Contact wells on a line

(a) A particle on the line has H = −d²/dx² − Σgᵢδ(x − xᵢ) (ħ²/2m = 1), with g = (3/2, 1, 3/2, 1/2, 3/2) at the points 0, 1, 3, 5, 7. Enclose the lowest energy E₀.
(b) As in (a), with g = (2, 1, 3/2, 1/2, 3/2).
(c) As in (a), with g = (3, 1, 3/2, 1/2, 3/2).

Bounds are rounded outwards (lower ones down, upper ones up). Gaps and percentages come from the rounded numbers as printed.

(a) At fixed values v on the wells, the least ∫(ψ′² + κ²ψ²) is κv·Mv. A stretch of length L adds coth κL to M's diagonal at both ends and −1/sinh κL between them, and a half-line adds 1. So E₀ ≥ −κ² exactly when κM − diag g ≥ 0, and as no off-diagonal entry is positive it is enough that κ(Mv)ᵢ ≥ gᵢvᵢ for one positive v. Rational e^κ makes M rational.

κ = ln(8/3) gives (coth, 1/sinh) = (73/55, 48/55) for L = 1 and (4177/4015, 1152/4015) for L = 2. With v = (6, 5, 4, 1, 1),
  (48/5) ln(8/3) ≥ 9, as (Mv)₁ = 768/55 − 48/11 = 48/5
  (21898/4015) ln(8/3) ≥ 5, as (Mv)₂ = −288/55 + 9506/803 − 4608/4015 = 21898/4015
  (26504/4015) ln(8/3) ≥ 6, as (Mv)₃ = −1152/803 + 33416/4015 − 1152/4015 = 26504/4015
  (2594/4015) ln(8/3) ≥ 1/2, as (Mv)₄ = −4608/4015 + 8354/4015 − 1152/4015 = 2594/4015
  (128/73) ln(8/3) ≥ 3/2, as (Mv)₅ = −1152/4015 + 8192/4015 = 128/73
so E₀ ≥ −ln²(8/3) > −0.963.

κ = ln(5/2) gives (coth, 1/sinh) = (29/21, 20/21) for L = 1 and (641/609, 200/609) for L = 2. Then v = (1, 1, 1, 0, 0) has Mv = (10/7, 234/203, 1082/609, −200/609, 0), and κv·Mv = (10/7 + 234/203 + 1082/609) ln(5/2) < 3/2 + 1 + 3/2 = Σgv². So E₀ ≤ −ln²(5/2) < −0.839.

So −0.963 ≤ E₀ ≤ −0.839, a gap of 14% of |E₀|. Numerically (uncertified) E₀ ≈ −0.8826. On the same scale the lower bound misses it by 9.1%, and the upper by 4.9%.

(b) κ = ln 4 gives (coth, 1/sinh) = (17/15, 8/15) for L = 1 and (257/255, 32/255) for L = 2. With v = (1, 1, 1, 1, 1),
  (8/5) ln 4 ≥ 2, as (Mv)₁ = 32/15 − 8/15 = 8/5
  (126/85) ln 4 ≥ 1, as (Mv)₂ = −8/15 + 182/85 − 32/255 = 126/85
  (30/17) ln 4 ≥ 3/2, as (Mv)₃ = −32/255 + 514/255 − 32/255 = 30/17
  (30/17) ln 4 ≥ 1/2, as (Mv)₄ = −32/255 + 514/255 − 32/255 = 30/17
  (32/17) ln 4 ≥ 3/2, as (Mv)₅ = −32/255 + 512/255 = 32/17
so E₀ ≥ −ln²4 > −1.9219.

κ = ln(10/3) gives (coth, 1/sinh) = (109/91, 60/91) for L = 1 and (10081/9919, 1800/9919) for L = 2. With v = (3, 2, 1, 1, 1),
  (480/91) ln(10/3) ≥ 6, as (Mv)₁ = 600/91 − 120/91 = 480/91
  (22504/9919) ln(10/3) ≥ 2, as (Mv)₂ = −180/91 + 43924/9919 − 1800/9919 = 22504/9919
  (14762/9919) ln(10/3) ≥ 3/2, as (Mv)₃ = −3600/9919 + 20162/9919 − 1800/9919 = 14762/9919
  (182/109) ln(10/3) ≥ 1/2, as (Mv)₄ = −1800/9919 + 20162/9919 − 1800/9919 = 182/109
  (200/109) ln(10/3) ≥ 3/2, as (Mv)₅ = −1800/9919 + 20000/9919 = 200/109
so E₀ ≥ −ln²(10/3) > −1.4496.

κ = ln 3 gives (coth, 1/sinh) = (5/4, 3/4) for L = 1 and (41/40, 9/40) for L = 2. Then v = (5, 3, 1, 0, 0) has Mv = (9, 57/20, 11/8, −9/40, 0), and κv·Mv = (45 + 171/20 + 11/8) ln 3 < 50 + 9 + 3/2 = Σgv². So E₀ ≤ −ln²3 < −1.2069.

So −1.4496 ≤ E₀ ≤ −1.2069, a gap of 20% of |E₀|. Numerically (uncertified) E₀ ≈ −1.21389. On the same scale the lower bounds −1.9219 and −1.4496 miss it by 58% and 19%, and the upper by 0.58%.

(c) κ = ln 6 gives (coth, 1/sinh) = (37/35, 12/35) for L = 1 and (1297/1295, 72/1295) for L = 2. With v = (1, 1, 1, 1, 1),
  (12/7) ln 6 ≥ 3, as (Mv)₁ = 72/35 − 12/35 = 12/7
  (430/259) ln 6 ≥ 1, as (Mv)₂ = −12/35 + 2666/1295 − 72/1295 = 430/259
  (70/37) ln 6 ≥ 3/2, as (Mv)₃ = −72/1295 + 2594/1295 − 72/1295 = 70/37
  (70/37) ln 6 ≥ 1/2, as (Mv)₄ = −72/1295 + 2594/1295 − 72/1295 = 70/37
  (72/37) ln 6 ≥ 3/2, as (Mv)₅ = −72/1295 + 2592/1295 = 72/37
so E₀ ≥ −ln²6 > −3.22.

κ = ln 5 gives (coth, 1/sinh) = (13/12, 5/12) for L = 1 and (313/312, 25/312) for L = 2. With v = (2, 1, 1, 1, 1),
  (15/4) ln 5 ≥ 6, as (Mv)₁ = 25/6 − 5/12 = 15/4
  (61/52) ln 5 ≥ 1, as (Mv)₂ = −5/6 + 217/104 − 25/312 = 61/52
  (24/13) ln 5 ≥ 3/2, as (Mv)₃ = −25/312 + 313/156 − 25/312 = 24/13
  (24/13) ln 5 ≥ 1/2, as (Mv)₄ = −25/312 + 313/156 − 25/312 = 24/13
  (25/13) ln 5 ≥ 3/2, as (Mv)₅ = −25/312 + 625/312 = 25/13
so E₀ ≥ −ln²5 > −2.60.

κ = ln(9/2) gives (coth, 1/sinh) = (85/77, 36/77) for L = 1 and (6577/6545, 648/6545) for L = 2. Then v = (3, 1, 0, 0, 0) has Mv = (450/77, 4622/6545, −648/6545, 0, 0), and κv·Mv = (1350/77 + 4622/6545) ln(9/2) < 27 + 1 = Σgv². So E₀ ≤ −ln²(9/2) < −2.26.

So −2.60 ≤ E₀ ≤ −2.26, a gap of 14% of |E₀|. Numerically (uncertified) E₀ ≈ −2.353. On the same scale the lower bounds −3.22 and −2.60 miss it by 37% and 10%, and the upper by 4.0%.